Critical couplings of the well e^(−r⁴), from Birman–Schwinger traces

In the continuum in three dimensions, H = −∇² − g v(r) (ħ = 1, mass ½), with v(r) = e^(−r⁴). Bound states with ℓ = 0 appear at couplings g₁ < g₂ < …. Bound the first two from the sums Tₙ = Σⱼ gⱼ⁻ⁿ, then repeat for ℓ = 1 and for ℓ = 2.

Bounds are rounded outwards (lower ones down, upper ones up). Percentages come from the printed numbers.

At zero energy the radial function is f, with f″ + 2f′/r = −g v f and f(0) = 1. It decays when the Jost function D(g) = f(∞) vanishes. Expanding f = Σ(−g)ⁿfₙ gives f₀ = 1 and fₙ₊₁(r) = ∫₀^r s v(s) [1 − s/r] fₙ(s) ds, and these nested integrals were enclosed with piecewise Taylor polynomials in 0.2 s. With D = Σ(−g)ⁿdₙ:

d₁ = ∫ r v dr = √π/4 ≈ 0.4431135
d₂ ≈ 0.03723783, d₃ ≈ 0.001304568, d₄ ≈ 0.00002502456, d₅ ≈ 3.028128×10⁻⁷

Decimals are shown rounded, and later steps use unrounded values. D is the determinant Π(1 − g/gⱼ) of a positive kernel, so T₁ = d₁, T₂ = d₁T₁ − 2d₂, and so on by Newton's identities:

T₂ ≈ 0.19634954 − 0.07447567 ≈ 0.1218739
T₃ ≈ 0.05400395 − 0.01650059 + 0.003913705 ≈ 0.04141707
T₄ ≈ 0.018352463 − 0.004538319 + 0.000578072 − 0.000100098 ≈ 0.01429212
T₅ ≈ 0.004940166

Positivity means Tₙ^(−1/n) < g₁ < Tₙ₋₁/Tₙ. By Bonferroni's inequalities, the first zero of D cut off at order n is a lower bound for odd n and an upper one for even n. A validated node count gives 2.89237479 < g₁ < 2.89237480, and brackets give each printed bound's relative error, from the middle of that interval.

n | Tₙ^(−1/n) | Tₙ₋₁/Tₙ | zero at order n
1 | 2.25 (22%) | none | 2.25 (22%)
2 | 2.864 (0.98%) | 3.64 (26%) | 3.03 (4.8%)
3 | 2.8902 (0.075%) | 2.943 (1.8%) | 2.8858 (0.23%)
4 | 2.89218 (0.0067%) | 2.8979 (0.19%) | 2.89261 (0.0081%)
5 | 2.892355 (0.00068%) | 2.89305 (0.023%) | 2.8923691 (0.00020%)

Four traces also define a 2×2 Ritz problem, (T₁ − gT₂)(T₃ − gT₄) = (T₂ − gT₃)², or g² − 48.57470g + 132.2371 = 0. Its roots G₁ ≈ 2.8949 and G₂ ≈ 45.680 give g₁ ≤ 2.8949, 2.2 times closer than T₃/T₄, and g₂ ≤ 45.7. Taking G₂⁻⁴ ≈ 2.30×10⁻⁷ out of T₄ raises that trace's bound from 2.892183 to g₁ ≥ 2.892195, which removes 6.3% of its error. Taking G₁⁻² ≈ 0.11933 out of T₂ gives g₂ ≥ 19.8, which is 13% below the node count's g₂ ≈ 22.810.

For ℓ = 1, the kernel is [1 − (s/r)³]/3:
d₁ = ∫ r v dr/3 = √π/12 ≈ 0.1477045
d₂ ≈ 0.007213113, d₃ ≈ 0.0001755725, d₄ ≈ 2.560141×10⁻⁶
T₂ ≈ 0.02181662 − 0.01442623 ≈ 0.007390390
T₃ ≈ 0.00109159371 − 0.00106540916 + 0.00052671754 ≈ 0.0005529021
T₄ ≈ 0.00008166612 − 0.00005330772 + 0.00002593285 − 0.00001024056 ≈ 0.00004405069
Then g² − 121.9243g + 1362.563 = 0, so 12.275 ≤ g₁ ≤ 12.45 and, from T₂, 32.7 ≤ g₂ ≤ 109.5.

For ℓ = 2, the kernel is [1 − (s/r)⁵]/5:
d₁ = ∫ r v dr/5 = √π/20 ≈ 0.08862269
d₂ ≈ 0.003031135, d₃ ≈ 0.00005618120, d₄ ≈ 6.572894×10⁻⁷
T₂ ≈ 0.007853982 − 0.006062270 ≈ 0.001791712
T₃ ≈ 0.0001587863171 − 0.0002686273412 + 0.0001685436087 ≈ 0.00005870258
T₄ ≈ 5.2023811×10⁻⁶ − 5.4309200×10⁻⁶ + 4.9789295×10⁻⁶ − 2.6291577×10⁻⁶ ≈ 2.121233×10⁻⁶
Then g² − 233.5051g + 5617.318 = 0, so 26.20 ≤ g₁ ≤ 27.24 and, from T₃, 47.7 ≤ g₂ ≤ 207.

In these two cases node counts give g₁ ≈ 12.298 and 26.389, and g₂ ≈ 42.031 and 65.729, so g₂/g₁ goes from 7.89 to 3.42 and 2.49. Bargmann's 1/T₁ now falls short of g₁ by 45% and 57%, and T₂^(−1/2) by 5.4% and 10%. These intervals don't order the second ℓ = 0 level and the first ℓ = 2 level, which the node count puts at g ≈ 22.810 and 26.389.